Contact forces on a line: energy bounds for AAAABC with masses 3 : 4 : 6

Particles on a continuous line, at zero total momentum, have H = Σpᵢ²/2mᵢ − Σgᵢⱼ δ(xᵢ − xⱼ), with ħ = 1, masses m_A = 3, m_B = 4 and m_C = 6, and couplings g_AA = 1, g_AB = 1, g_AC = 3 and g_BC = 1. Like particles are bosons. Bound the bottom E of the spectrum of AAAABC, and test its stability.

Bounds given as decimals are rounded outwards (lower ones down, upper ones up), and decimal values of ε down. Percentages come from the printed numbers.

Pairs. If the kinetic energy is shared out as Σaᵢⱼpᵢⱼ², with pᵢⱼ conjugate to xᵢ − xⱼ, each attractive pair contributes at least −g²/4a. With μ the reduced mass, the naive a = 1/(10μ) drops the pairs' overall motion, and Hall and Post's a = (mᵢ + mⱼ)/(2μΣm) does not. Their optimized version also mixes spectators' momenta into each pᵢⱼ (particles are numbered alphabetically). Percentages are gaps to the best upper bound, relative to its size.
The attractive pairs AA, AB, AC and BC get a = (1/15, 7/120, 1/20, 1/24) and E ≥ 6 × (−15/4) + 4 × (−30/7) + 4 × (−45) − 6 = −3159/14 (176%), or a = (1/11, 49/528, 9/88, 25/264) and E ≥ 6 × (−11/4) + 4 × (−132/49) + 4 × (−22) − 66/25 ≥ −117.92 (44%). With p₁₂ = (p₁ − p₂)/2, p₁₅ = (p₁ − p₅)/2 + (1/17)(p₂ + p₃ + p₄) + (3/34)p₆, p₁₆ = (p₁ − p₆)/2 − (1/4)(p₂ + p₃ + p₄) − (1/5)p₅ and p₅₆ = (p₅ − p₆)/2 − (7/26)(p₁ + p₂ + p₃ + p₄), the shares can be a = (0.065432, 0.066821, 0.15685, 0.059381), rounded down, and E ≥ −99.48 (22%).

Orderings. Cut space into the orderings of the particles, and split each contact's g into shares y and y′ for the two orderings that meet there. In one ordering, give the particles numbers u that step up by y from left to right. Completing the squares |∂ᵢΨ + 2mᵢuᵢΨ|², with Σmu shifted to 0, absorbs those shares and leaves the energy ε = −2[Σmu² − (Σmu)²/Σm], so E ≥ min ε. One choice is y = g/2. Another is Barta's, 2mᵢuᵢ = −∂ᵢ ln ψ for ψ = exp(−Σκᵢⱼ|xᵢ − xⱼ|) with κ = μg, and then ε is ψ's local energy. Mirror images are counted together.
Here κ = 3/2 (AA), 12/7 (AB), 6 (AC) and 12/5 (BC).
ordering | ε for y = g/2 | 2mu from ψ | its ε
AAAABC | −384/11 | −171/14, −129/14, −87/14, −45/14, 156/35, 132/5 | −107.74
AAAACB | −816/11 | −171/14, −129/14, −87/14, −45/14, 108/5, 324/35 | −9483/98
AAABAC | −3021/44 | −171/14, −129/14, −87/14, 36/35, 3/14, 132/5 | −7257/70
AAABCA | −48 | −171/14, −129/14, −87/14, 36/35, 72/5, 171/14 | −6141/70
AAACAB | −471/4 | −171/14, −129/14, −87/14, 48/5, 123/14, 324/35 | −76.71
AAACBA | −744/11 | −171/14, −129/14, −87/14, 48/5, 204/35, 171/14 | −5757/70
AABAAC | −765/11 | −171/14, −129/14, −12/5, −39/14, 3/14, 132/5 | −99.12
AABACA | −4221/44 | −171/14, −129/14, −12/5, −39/14, 72/5, 171/14 | −8151/98
AABCAA | −648/11 | −171/14, −129/14, −12/5, 12/5, 129/14, 171/14 | −79.24
AACAAB | −1275/11 | −171/14, −129/14, −12/5, 81/14, 123/14, 324/35 | −68.66
AACABA | −4941/44 | −171/14, −129/14, −12/5, 81/14, 204/35, 171/14 | −5193/70
ABAAAC | −3141/44 | −171/14, −204/35, −81/14, −39/14, 3/14, 132/5 | −1317/14
ABAACA | −1080/11 | −171/14, −204/35, −81/14, −39/14, 72/5, 171/14 | −5469/70
ACAAAB | −4461/44 | −171/14, −72/5, 39/14, 81/14, 123/14, 324/35 | −72.60
BAAAAC | −816/11 | −324/35, −123/14, −81/14, −39/14, 3/14, 132/5 | −88.54
Halving is limited by AAACAB, where u = (0, 1/2, 1, 5/2, 4, 9/2) and E ≥ −2[681/4 − (99/2)²/22] = −471/4 (44%). Barta's choice is limited by AAAABC, and gives E ≥ −107.74 (32%).

Best shares. Maximizing min ε, with y + y′ ≥ g at each contact, is a convex problem, whose solution is rounded here. The last column compares its multipliers with the orderings' probabilities in the best one-term trial state, each rounded so that they add up to 1.
ordering | y | ε | probability
AAAABC | 0.5, 0.5, 0.5, 0.973, 1.256 | −81.99 | 0.032 / 0.026
AAAACB | 0.5, 0.5, 0.5, 1.96, −0.256 | −82.00 | 0.069 / 0.064
AAABAC | 0.5, 0.5, 0.969, 0.027, 1.811 | −81.99 | 0.036 / 0.030
AAABCA | 0.5, 0.5, 1.059, 0.896, 1.189 | −81.95 | 0.063 / 0.062
AAACAB | 0.5, 0.5, 1.651, 1.04, −0.261 | −81.98 | 0.094 / 0.102
AAACBA | 0.5, 0.5, 1.734, 0.104, 1.261 | −82.00 | 0.084 / 0.085
AABAAC | 0.5, 0.988, 0.031, 0.5, 1.845 | −82.00 | 0.039 / 0.032
AABACA | 0.5, 1.064, −0.059, 1.529, 1.155 | −81.99 | 0.069 / 0.067
AABCAA | 0.5, 1.162, 0.5, 1.471, 0.5 | −82.02 | 0.082 / 0.079
AACAAB | 0.5, 1.358, 1.349, 0.5, −0.159 | −81.98 | 0.099 / 0.110
AACABA | 0.5, 1.418, 1.266, −0.162, 1.159 | −81.97 | 0.090 / 0.091
ABAAAC | 1.022, 0.012, 0.5, 0.5, 1.881 | −81.95 | 0.042 / 0.037
ABAACA | 1.085, −0.064, 0.5, 1.582, 1.119 | −82.00 | 0.075 / 0.077
ACAAAB | 1.073, 1.642, 0.5, 0.5, −0.085 | −81.99 | 0.082 / 0.093
BAAAAC | −0.022, 0.5, 0.5, 0.5, 1.927 | −82.02 | 0.044 / 0.045
So E ≥ −82.02, and with six decimals in y, E ≥ −81.99 (0.37%, 0.1 s).

Upper bounds. The state exp(−Σ c × gap between neighbours) is continuous if each rate c depends only on the two groups that the gap separates, and an ordering then has weight Π1/c, as does its mirror image.
Barta's ψ has c = 171/14 (A|AAABC), 324/35 (B|AAAAC), 132/5 (C|AAAAB), 150/7 (AA|AABC), 1263/70 (AB|AAAC), 1863/70 (AC|AAAB), 216/7 (BC|AAAA), 387/14 (AAA|ABC) and 834/35 (AAB|AAC), and the weighted mean of its unrounded ε gives E ≤ −81.26. Rates (12, 10, 25, 22, 19, 26, 30, 27, 25) give −81.31, and a sum of six such terms gives −81.69 (11 s).

Result. The same method bounds the fragments, whose energies are the break-up thresholds. For the whole cluster, −81.99 ≤ E ≤ −81.69. The thresholds obey E(AAAAC) ≥ −64.02, E(AAABC) ≥ −52.70, E(AAAC) + E(AB) ≥ −41.14 and E(AABC) + E(AA) ≥ −30.69, and the rest are no lower than the last, so AAAABC is stable by at least 17.